Forces and potentials from energy bounds for ¹Σg⁺ and ³Σu⁺ in two electrons on two charges 2/3 at R = 5 bohr

Two electrons move in the continuum around fixed point charges: X(1) and X(2) are a distance R apart, where R = 5. In atomic units Ĥ = h₁ + h₂ + 1/r₁₂, with h = −∇²/2 − (2/3)/r_X(1) − (2/3)/r_X(2). Energies omit the Coulomb energy among the centres, (4/9)/5 ≈ 0.089. The point group is D∞h, of whose rotations about the z axis only multiples of 45° are used to sort the states. In each of the sectors ¹Σg⁺ (totally symmetric) and ³Σu⁺ (transforming like z), the levels are E₀ ≤ E₁ ≤ …, with each multiplet counted once. What does an enclosure of E₀ prove about the exact state?

Bounds are rounded outwards (lower ones and ρ down, upper ones up), and the factor 2λ + 2c − s is rounded up. Relative widths come from the printed numbers.

Certified lower bounds on the levels of h include −0.3851 (1σg), −0.3121 (1σu), −0.1368 (2σg) and −0.1115 (2σu). Their sums bound the levels of Ĥ, as the repulsion is positive. Bazley's projection, 1/r₁₂ ≥ (Q r₁₂ Q)⁻¹ with Q spanned by the pairs of 36 orbitals, restores part of it:

sector | some low configurations without repulsion | Bazley's E₀ ≥ | Bazley's E₁ ≥
¹Σg⁺ | (1σg)² −0.7702, (1σu)² −0.6242, 1σg 2σg −0.5219 | −0.5298 | −0.4311
³Σu⁺ | 1σg 1σu −0.6972, 1σg 2σu −0.4966, 1σu 2σg −0.4489 | −0.5123 | −0.4311

A normalized ψ of K correlated Gaussians has λ = ⟨Ĥ⟩ and r = (Ĥ − λ)ψ. Even with half its kinetic energy, h is certified to stay above −0.62. So with T the electrons' kinetic energy and any s > 0, Ĥ + c ≥ (T + s)/2 for c = 1.24 + s/2. Given ρ ≤ E₁ and μ ≥ ⟨r|(Ĥ + c)⁻¹|r⟩, the weighted Temple inequality bounds λ − E₀ by ε = μ(ρ + c)/(ρ − λ). Where Bazley's bound on E₀ is closer, ε is the distance to that. The part χ of ψ orthogonal to the exact state lies above ρ and has ⟨χ|Ĥ − E₀|χ⟩ ≤ ε, so ‖χ‖² ≤ b = ε/(ρ − λ) and ⟨χ|T|χ⟩ ≤ τ = 2ε + (2λ + 2c − s)b. By hydrogen's inequality ⟨χ|1/r|χ⟩ ≤ ‖χ‖‖∇χ‖, its 1/r₁₂ is at most √(bτ), and its Σ1/r over both electrons twice that. For an operator A ≥ 0, √⟨A⟩ obeys the triangle inequality, so the exact mean lies between the two values (√⟨ψ|A|ψ⟩ ± √⟨χ|A|χ⟩)², once the larger is divided by 1 − b. Each step is rounded outwards, with μ covering the rounding of λ, and each ± has one more unit in its last digit for the rounding of the root before it.

¹Σg⁺ has ρ = −0.432, s = 0.5 and c = 1.49. Some smaller bases give:

K | λ | μ | ε | b | τ | √(T in ψ) ± √τ | exact T
16 | −0.52741 | 0.000328 | 0.00239 | 0.0251 | 0.0407 | 0.626 ± 0.203 | [0.17, 0.71]
32 | −0.527539 | 3.52×10⁻⁵ | 0.000390 | 0.00409 | 0.00663 | 0.6259 ± 0.0816 | [0.29, 0.51]
64 | −0.5275520 | 2.02×10⁻⁶ | 0.0000224 | 0.000235 | 0.000381 | 0.6259 ± 0.0197 | [0.367, 0.417]

At K = 128 (16 s), λ = −0.52755266 and μ = 1.84×10⁻⁷. Rounding up, ε = 0.00000204, b = 0.00000204/0.09555266 = 2.14×10⁻⁵, τ = 2·0.00000204 + 1.43·2.14×10⁻⁵ = 3.47×10⁻⁵ and √(bτ) = 2.73×10⁻⁵.

A | mean in ψ | its root ± √(bound in χ) | exact mean | relative width
T | 0.391713 | 0.62587 ± 0.00591 | [0.384, 0.400] | 4.1%
1/r₁₂ | 0.192262 | 0.43848 ± 0.00524 | [0.1876, 0.1969] | 4.8%
Σ1/r_X(1) | 0.833646 | 0.91304 ± 0.00740 | [0.820, 0.848] | 3.4%

³Σu⁺ has ρ = −0.432, s = 0.5 and c = 1.49. Some smaller bases give:

K | λ | μ | ε | b | τ | √(T in ψ) ± √τ | exact T
16 | −0.51074 | 0.000225 | 0.00156 | 0.0199 | 0.0322 | 0.673 ± 0.181 | [0.24, 0.75]
32 | −0.510832 | 1.81×10⁻⁵ | 0.000243 | 0.00309 | 0.00500 | 0.6726 ± 0.0709 | [0.36, 0.56]
64 | −0.5108392 | 1.16×10⁻⁶ | 0.0000156 | 0.000198 | 0.000321 | 0.6726 ± 0.0181 | [0.428, 0.478]

At K = 128 (18 s), λ = −0.51083964 and μ = 1.25×10⁻⁷. Rounding up, ε = 0.00000168, b = 0.00000168/0.07883964 = 2.14×10⁻⁵, τ = 2·0.00000168 + 1.46·2.14×10⁻⁵ = 3.47×10⁻⁵ and √(bτ) = 2.73×10⁻⁵.

A | mean in ψ | its root ± √(bound in χ) | exact mean | relative width
T | 0.452420 | 0.67262 ± 0.00591 | [0.444, 0.461] | 3.8%
1/r₁₂ | 0.173148 | 0.41611 ± 0.00524 | [0.1688, 0.1776] | 5.1%
Σ1/r_X(1) | 0.852306 | 0.92320 ± 0.00740 | [0.838, 0.867] | 3.4%

The total energy E is E₀ ∈ [λ − ε, λ] plus the centres' own [0.0888, 0.0889]. The virial theorem gives the force on a uniform stretch, −R dE/dR = E + ⟨T⟩:

state | E | E + ⟨T⟩ | dE/dR | the frame tends to
¹Σg⁺ | [−0.4388, −0.4386] | [−0.0548, −0.0386] | [0.0077, 0.0110] | shrink
³Σu⁺ | [−0.4221, −0.4219] | [0.0219, 0.0391] | [−0.0079, −0.0043] | expand

The exact means are ordered (with overlapping ones in braces) as follows.
T: ¹Σg⁺ < ³Σu⁺
1/r₁₂: ³Σu⁺ < ¹Σg⁺
Σ1/r_X(1): {¹Σg⁺, ³Σu⁺}